Temple's bound for H₉⁸⁺ as a centred square antiprism

Nucleus 1 (charge 1) is at (0,0,0); nuclei 2–5 (charge 1) are at height z = 3, 1.75 from the z axis, at azimuths 0°, 90°, 180° and 270°; nuclei 6–9 (charge 1) are at height z = −3, 1.75 from the z axis, at azimuths 45°, 135°, 225° and 315°. They are held fixed. An electron in ℝ³, at distances r₁, …, r₉ from them, has H = −½Δ − 1/r₁ − … − 1/r₉ in atomic units. We enclose its ground energy E from a trial function's mean ⟨H⟩ and variance σ².

Bounds are rounded outwards (lower ones down, upper ones up), and gaps come from the printed numbers. Each basis's ⟨H⟩ and Eckart's numerator are rounded up, and ρ and Eckart's denominator down.

The point group D₄d makes the sites within {2–9} equivalent. The distances, which the sums use unrounded, are
site | to 1 | to 2–9 | others' charge/distance, summed | ⟨H⟩ in its 1s orbital
1 | – | 3.47 (×8) | 2.30 | −2.79
2 | 3.47 | 2.47 (×2), 3.5, 6.15 (×2), 6.82 (×2) | 2.00 | −2.48

The ground state has no node, so the group leaves it unchanged, and all trial functions below are invariant too. If ρ is at most the next level of that symmetry, then ⟨(H−E)(H−ρ)⟩ ≥ 0, so E ≥ ⟨H⟩ − σ²/(ρ − ⟨H⟩) once ⟨H⟩ < ρ. Birman–Schwinger with N Sturmian shells on each of the 9 sites and a bounded tail certifies these floors under the first three such levels:
N | lowest | second | third | time
2 | −6.73 | −6.73 | −5.11 | 20 ms
4 | −3.61 | −3.41 | −2.79 | 10 ms
6 | −3.05 | −2.80 | −2.08 | 20 ms
8 | −2.94 | −2.66 | −1.93 | 50 ms
12 | −2.91 | −2.62 | −1.90 | 0.2 s
18 | −2.903 | −2.611 | −1.896 | 3.2 s
So take ρ = −2.62.

As a first trial function u, add up
e^(−0.08r₁²) + 10e^(−0.4r₁²) + 7e^(−2.5r₁²);
2e^(−0.4rᵢ²) + 2e^(−2.5rᵢ²) for i = 2–9.
With T = −½Δ and V = T − H, normalized u has ⟨T⟩ = 0.418, ⟨V⟩ = 3.265, ‖Tu‖² = 0.773, 2⟨Tu,Vu⟩ = 3.929 and ⟨V²⟩ = 11.562. So ⟨H⟩ is in [−2.847, −2.846] and σ² = ‖Hu‖² − ⟨H⟩² ≈ 0.773 − 3.929 + 11.562 − 8.105, from unrounded integrals, is at most 0.302, which gives E ≥ −2.847 − 0.302/0.226 ≥ −4.19.

Now give each site Gaussians with exponents 0.02×2.5ʲ, j = 0–31 for s, 1–10 for p, 1–6 for d and 2–4 for f, and keep their combinations of that symmetry; the interval integrals take 12 s. Temple uses the Ritz vector, and Lehmann's bound is Temple's maximized over the basis, which grows in j or in angular momentum, whichever gives the smaller σ². The split is the percentage of σ² within 0.12 of a site, from 0.12 to 1.2, and beyond 1.2 (uncertified).
basis | size | ⟨H⟩ | σ² ≤ | split | Temple | Lehmann | its gap/(−E)
s, j≤3 | 8 | −2.820 | 0.319 | 31/50/19 | −4.42 | −4.28 | 50%
s, j≤6 | 14 | −2.864 | 0.245 | 68/18/14 | −3.87 | −3.71 | 29%
s, j≤10 | 22 | −2.866 | 0.0943 | 43/21/36 | −3.25 | −3.17 | 10%
sp, j≤10 | 42 | −2.895 | 0.0478 | 77/6/17 | −3.07 | −3.06 | 5.7%
sp, j≤15 | 52 | −2.8959 | 0.0148 | 27/16/57 | −2.950 | −2.943 | 1.6%
spd, j≤15 | 76 | −2.9002 | 0.00426 | 88/3/9 | −2.916 | −2.915 | 0.51%
spd, j≤20 | 86 | −2.90024 | 0.000885 | 44/11/45 | −2.9034 | −2.9031 | 0.099%
spdf, j≤20 | 98 | −2.90035 | 0.000413 | 93/1/6 | −2.9019 | −2.9018 | 0.050%
spdf, j≤25 | 108 | −2.900352 | 7.11×10⁻⁵ | 56/8/36 | −2.90061 | −2.90060 | 0.0086%
spdf, j≤31 | 120 | −2.900352 | 3.48×10⁻⁵ | 10/15/75 | −2.90048 | −2.90047 | 0.0041%
In the last row Temple's bound is 3.48×10⁻⁵/0.280 ≈ 0.00012 under ⟨H⟩, and beats the Sturmian floor −2.903.

Raising the top exponent from 1.8×10⁶ to 1.8×10⁸ divides σ² by 5.8 and lifts Temple's bound by 0.0013, while the unrounded ⟨H⟩ moves by less than 10⁻⁹. A missing cusp costs variance in proportion to (charge × ψ)² at the site. The best ψ has |ψ| = 0.39 at {1} and |ψ| = 0.13 at {2–9}, which, counting every site, predicts shares of 53% and 47%; within 0.12 of the sites, the row spdf, j≤20 has 52% and 48%.

Leaving out some of the 120 functions moves the two unrounded bounds as follows:
left out | ⟨H⟩ rises by | Lehmann falls by
j>10 | 7.1×10⁻⁶ | 0.12
exponents up to 0.05 | 5.5×10⁻⁷ | 6.2×10⁻⁶
p | 0.0010 | 0.010
d | 0.0032 | 0.023
f | 0.00011 | 0.0012
those on {1} | 0.028 | 0.0095
those on {2–9} | 0.038 | 0.030

The second level's floor from N = 4, −3.41, is under E itself and can't serve as ρ. With ρ = −2.8 from N = 6, Temple's last gap would be 0.00035 in place of 0.00012. Ignoring symmetry, ρ couldn't exceed the first excited level, about −2.8021 (uncertified), which would widen the gap at least 2.8-fold. Lehmann's method with two levels under ρ = −1.9 gives E ≥ −2.90039. Its floor for the second level of this symmetry, with the second Ritz value, puts that level in [−2.607162, −2.607097], which is [0.29319, 0.29330] above E. By Eckart's inequality, at most (⟨H⟩ − E)/(ρ − E) ≤ 3.8×10⁻⁵/0.280 ≤ 0.00014 of the last Ritz vector's squared norm lies outside the true state. Altogether −2.90039 ≤ E ≤ −2.900352.